Certifying the spin gap of a C₁₁H₁₁ cation with one square in the Hubbard model

The neutral parent is C₁₁H₁₁, with the SMILES [CH2]C=CC=CC=CC1=CC=C1. Its 11 carbons, numbered in that order, have one π orbital each, and the 11 bonds are 1–2–…–11 and 8–11. The Hamiltonian is H = −t Σ hᵢⱼ + U Σ nᵢ↑nᵢ↓, where hᵢⱼ = Σσ (c†ᵢσ cⱼσ + h.c.) hops along a bond. Here t = 1 and U = 6, so energies are in units of t.

For 10 π electrons in this finite lattice model, E(S) is the lowest energy with total spin S. Which spin lies lowest, and by how much?

Bounds are rounded outwards (lower ones down, upper ones up). Gaps and ratios come from the rounded numbers.

The Hückel levels are ±2.197, ±1.826, ±1.414, ±0.870, ±0.287 and 0, so 10 free electrons close a shell below a gap of 0.287. Atom by atom, the frontier orbitals are (0.43, 0.12, −0.39, −0.23, 0.32, 0.33, −0.23, −0.39, 0.06, 0.41, 0.06) at −0.287 and (0, 0, 0, 0, 0, 0, 0, 0, 0.71, 0, −0.71) at 0. The table has the first four of the six possible spins.

S | multiplets | free electrons | E(S) ≤ (Lanczos vector)
0 | 60,984 | −13.19 | −5.947
1 | 98,010 | −12.90 | −5.802
2 | 45,375 | −11.74 | −5.332
3 | 8,470 | −9.46 | −4.517

The trial states suggest Δ = E(1) − E(0) ≈ 0.145, but a positive lower bound on Δ needs a lower bound on E(1) above −5.947. We minimize ⟨H⟩ over moments for which ⟨A†B⟩ is a positive semidefinite matrix, and verify the dual solution in interval arithmetic. The sector enters as ⟨A†Z⟩ = 0 for Z = Σnᵢ − 10 and the total Sᶻ − S and S⁺, which annihilate a multiplet's top state. Moments are averaged over the symmetry (9↔11). Rung 0 draws A and B from 1, cᵢσ, nᵢ, nᵢ↑nᵢ↓, cᵢ↑cᵢ↓ and the spins Sᵢ, and each later rung adds a family, all together with adjoints, spin-rotated images and i ↔ j.

rung | added | moments | seconds | E(0) ≥ | E(1) ≥ | Δ ≥ | Δ ≤
0 | – | 341 and 625 | 0.8 | −13.188 | −12.901 | −6.954 | 7.386
1 | nᵢ↓cᵢ↑ on the 11 atoms | 478 and 899 | 1 | −7.590 | −7.425 | −1.478 | 1.788
2 | Sᶻᵢcⱼ↑ + S⁻ᵢcⱼ↓ on the 11 bonds | 920 and 1809 | 5.0 | −6.788 | −6.617 | −0.670 | 0.986
3 | Sᶻᵢcₖ↑ + S⁻ᵢcₖ↓ on the 10 pairs i, k two bonds apart | 1553 and 3193 | 21 | −6.495 | −6.399 | −0.452 | 0.693
4 | three-site density matrices, ρ ⪰ 0 on the 12 connected triples | 2043 and 4349 | 52 | −6.294 | −6.167 | −0.220 | 0.492
5 | Sᵢ×Sⱼ on the 11 bonds | 2072 and 4463 | 56 | −6.293 | −6.167 | −0.220 | 0.491

No rung proves Δ > 0: the last leaves 0.365 between the bounds on E(1), which is 2.5 times the expected gap. The differences of each rung's two lower bounds, 0.165, 0.171, 0.096, 0.127 and 0.126 from rung 1 on, are only estimates. At rung 2, a rotation-invariant mixture with only ⟨S²⟩ ≥ 2 has 920 moments and gives E(1) ≥ −6.789, a loss of 0.172. Keeping Sᶻ = 1 but dropping the condition on S⁺ gives −6.617, with no loss at these digits.

Some uncertified moments at rung 5, beside the symmetry-averaged trial states', are:

moment | S = 0, optimum | S = 0, trial | S = 1, optimum | S = 1, trial
⟨Sᶻ₁⟩ | 0.000 | 0.000 | 0.196 | 0.219
⟨Sᶻ₂⟩ | 0.000 | 0.000 | −0.032 | −0.088
⟨Sᶻ₃⟩ | 0.000 | 0.000 | 0.110 | 0.180
⟨Sᶻ₄⟩ | 0.000 | 0.000 | 0.032 | −0.023
⟨Sᶻ₅⟩ | 0.000 | 0.000 | 0.063 | 0.095
⟨Sᶻ₆⟩ | 0.000 | 0.000 | 0.060 | 0.042
⟨Sᶻ₇⟩ | 0.000 | 0.000 | 0.060 | 0.077
⟨Sᶻ₈⟩ | 0.000 | 0.000 | 0.027 | −0.005
⟨h₁₂⟩ | 0.955 | 1.019 | 0.894 | 0.933
⟨h₂₃⟩ | 0.828 | 0.716 | 0.854 | 0.761
⟨h₃₄⟩ | 0.966 | 0.965 | 0.917 | 0.837
⟨h₄₅⟩ | 0.924 | 0.894 | 0.921 | 0.906
⟨h₅₆⟩ | 0.932 | 0.909 | 0.921 | 0.888
⟨h₆₇⟩ | 0.939 | 0.977 | 0.912 | 0.885
⟨h₇₈⟩ | 0.909 | 0.768 | 0.927 | 0.936
⟨h₈₉⟩ | 0.697 | 0.664 | 0.681 | 0.605
electrons per orbital at −0.870 | 1.519 | 1.507 | 1.471 | 1.498
electrons per orbital at −0.287 | 1.063 | 0.924 | 0.994 | 0.887
electrons per orbital at 0.000 | 0.964 | 1.000 | 0.986 | 1.000
electrons per orbital at 0.287 | 0.395 | 0.362 | 0.490 | 0.413

For other values of U the first rungs give these lower bounds on Δ.

U | E(0) ≤ | E(1) ≤ | difference | rung 1 | rung 2
1 | −11.021 | −10.954 | 0.067 | −0.131 | −0.031
2 | −9.413 | −9.359 | 0.054 | −0.541 | −0.226
4 | −7.252 | −7.123 | 0.129 | −1.136 | −0.497
8 | −5.122 | −4.989 | 0.133 | −1.667 | −0.760
16 | −3.659 | −3.583 | 0.076 | −1.919 | −0.880